Electrons at fillings 1/7, 3/10 and 3/7 of the lowest Landau level, above a metal gate

Spin-polarized electrons on the infinite plane are confined to the lowest Landau level, with ν particles per flux quantum. Lengths are in magnetic lengths ℓ, and energies in e²/ℓ. A metal plane at distance 1 gives each charge an opposite image. The pair potential is v(r) = 1/r − 1/√(r² + 4), with transform v̂(k) = 2π(1 − exp(−2k))/k. We bound ε, the least interaction energy per particle less the uniform mean field, in this projected model.

Bounds are rounded outwards: lower ones and their terms down, and upper ones (the trial states' energies) up. Gaps and percentages come from the printed numbers.

The guiding centres Rⱼ have a structure factor s = ⟨|Σⱼ exp(ik·Rⱼ)|²⟩/N ≥ 0, averaged over angles and without the mean density's peak. Write x = k² and [f] = ∫s f exp(−x/2) dx. A particle has on average aₘ = 2ν − 2(−1)ᵐ + [Lₘ] ≥ 0 partners of relative angular momentum m, with Laguerre's Lₘ(x). The statistics make aₘ = 0 for even m. With U = v̂/(4π), ε = ε₀ + [U]/2, where ε₀ = −½∫U exp(−x/2) dx = −0.415973, rounded down. Since s ≥ 0, any W ≤ U has [W] ≤ [U]. A certificate is a W whose moment the constraints bound from below. Interval arithmetic proves each inequality for all x > 0.

Those are the pair constraints. For three-fermion operators O, ⟨O†O + OO†⟩ ≥ 0 gives matrix conditions on the same unknowns. T2 is for a pair with odd m and a hole with angular momentum j about it, up to some m + j. Its diagonal is aₘ/4 + [ψ] ≥ 1, where ψ = 2(i!/(i + l)!) xˡ Lᵢ⁽ˡ⁾(x)² exp(−x/2), i = min(m, j) and l = |m − j|. T1 is for three particles, up to some total angular momentum, and starts with 3a₁ + a₃ ≥ 16 − 16/(3ν).

ν = 1/7. Use T2 for m = 3 and j = 4, with ψ = (1/2)x(4 − 6x + 2x² − (1/6)x³)² exp(−x/2).
W = 0.442L₀ + 0.087L₁ + 0.025L₂ + 0.00775L₃ + 0.003ψ = 0.56175 − 0.16025x + 0.04825x²/2 − 0.00775x³/6 + 0.003ψ ≤ U

x | 0.5 | 1 | 1.5 | 2 | 4 | 7 | 10.5 | 15
U | 0.5352 | 0.4323 | 0.3730 | 0.3327 | 0.2454 | 0.1880 | 0.1541 | 0.1290
W | 0.4888 | 0.4244 | 0.3725 | 0.3294 | 0.2255 | 0.1816 | 0.1253 | −0.2829

So [W] = 0.7475 − 1.1235ν + 0.087a₁ + 0.007a₃ + 0.003(a₃/4 + [ψ] − 1), and ε ≥ −0.415973 + 0.293500 = −0.122473.

ν = 3/10. Use T2 for m = 1 and j = 2, with ψ = x(2 − x)² exp(−x/2). The optimum with pair constraints alone violates it, with a₁/4 + [ψ] = 0.909.
W = 0.413L₀ + 0.068L₁ + 0.012L₂ + 0.002L₃ + 0.008ψ = 0.495 − 0.098x + 0.018x²/2 − 0.002x³/6 + 0.008ψ ≤ U

x | 0.5 | 1 | 2.2 | 4 | 6.3 | 12.2
U | 0.5352 | 0.4323 | 0.3197 | 0.2454 | 0.1979 | 0.1430
W | 0.4552 | 0.4105 | 0.3196 | 0.2430 | 0.1914 | 0.0565

So [W] = 0.718 − 0.99ν + 0.066a₁ + 0.002a₃ + 0.008(a₁/4 + [ψ] − 1), and ε ≥ −0.41598 + 0.21050 = −0.20548.

ν = 3/7.
W = 0.408L₀ + 0.063L₁ + 0.015L₂ + 0.004L₃ = 0.49 − 0.105x + 0.027x²/2 − 0.004x³/6 ≤ U

x | 0.5 | 1 | 2 | 2.9 | 4 | 6.4 | 10 | 15
U | 0.5352 | 0.4323 | 0.3327 | 0.2839 | 0.2454 | 0.1964 | 0.1578 | 0.1290
W | 0.4408 | 0.3978 | 0.3287 | 0.2828 | 0.2433 | 0.1962 | 0.1233 | −0.2975

So [W] ≥ 0.30622 + 0.051a₁ + 0.004(3a₁ + a₃ − 32/9), and ε ≥ −0.41598 + 0.15311 = −0.26287.

Upper bounds come from Hartree–Fock states. Uniform occupation gives νε₀, and each density wave adds its direct energy less its exchange. Each crystal starts as named and is iterated towards self-consistency, which changes its pattern where marked.

State | ν = 1/7 | ν = 3/10 | ν = 3/7
uniform occupation | −0.05942 | −0.1247 | −0.1782
stripes | −0.09850 (period 5.1) | −0.1746 (period 4.1) | −0.2243 (period 3.9)
triangular Wigner crystal | −0.10977 | −0.1889 | −0.2326
triangular crystal of 2-particle bubbles | −0.10572 (relaxed to a honeycomb) | −0.1566 | −0.2188

Optimized lower bounds follow, first from the pair constraints up to a given m, and last with one group of them left out.

Constraints | ν = 1/7 | ν = 3/10 | ν = 3/7 | Time
s ≥ 0 alone | −0.41598 | −0.4160 | −0.4160 | –
m ≤ 1 | −0.14863 | −0.2160 | −0.2669 | 0.02 s
m ≤ 3 | −0.12159 | −0.2051 | −0.2651 | 0.03 s
m ≤ 5 | −0.11474 | −0.2048 | −0.2636 | 0.04 s
m ≤ 7 | −0.11266 | −0.2045 | −0.2636 | 0.05 s
m ≤ 11 | −0.11195 | −0.2044 | −0.2632 | 0.07 s
m ≤ 15 | −0.11194 | −0.2043 | −0.2632 | 0.1 s
m ≤ 19 | −0.11192 | −0.2043 | −0.2632 | 0.2 s
pairs and T1 to 15 | −0.11192 | −0.2043 | −0.2614 | 0.2 s
pairs and T2 to 4 | −0.11192 | −0.2038 | −0.2630 | 0.1 s
pairs and T2 to 10 | −0.11192 | −0.2011 | −0.2536 | 0.3 s
pairs and T1 to 15 and T2 to 16 | −0.11186 | −0.2002 | −0.2527 | 1.1 s
m ≤ 19 without the statistics' zeros | −0.11194 | −0.2045 | −0.2644 | –
m ≤ 19 without aₘ ≥ 0 | −0.19943 | −0.2392 | −0.2717 | –

With gaps relative to the best trial state's gain over uniform occupation:
At ν = 1/7, −0.11186 ≤ ε ≤ −0.10977 (4.2%); T1 and T2 close 2.8% of the gap that pairs leave.
At ν = 3/10, −0.2002 ≤ ε ≤ −0.1889 (18%); T1 and T2 close 27% of the gap that pairs leave.
At ν = 3/7, −0.2527 ≤ ε ≤ −0.2326 (37%); T1 and T2 close 34% of the gap that pairs leave.

The first amplitudes at the relaxations' optima are uncertified, and 0 means under 0.0005.

m | 1 | 3 | 5 | 7
pseudopotential Vₘ | 0.133 | 0.0399 | 0.0202 | 0.0126
ν = 1/7: aₘ with pair constraints | 0 | 0 | 0 | 0
with T1 and T2 | 0 | 0 | 0 | 0
in the best trial state | 0 | 0.01 | 0.10 | 0.39
ν = 3/10: aₘ with pair constraints | 0 | 0 | 3.73 | 2.56
with T1 and T2 | 0 | 0.80 | 2.53 | 1.29
in the best trial state | 0.17 | 1.05 | 1.92 | 1.69
ν = 3/7: aₘ with pair constraints | 0 | 2.89 | 3.65 | 0
with T1 and T2 | 0.24 | 3.06 | 1.81 | 0.86
in the best trial state | 0.74 | 2.22 | 2.07 | 1.27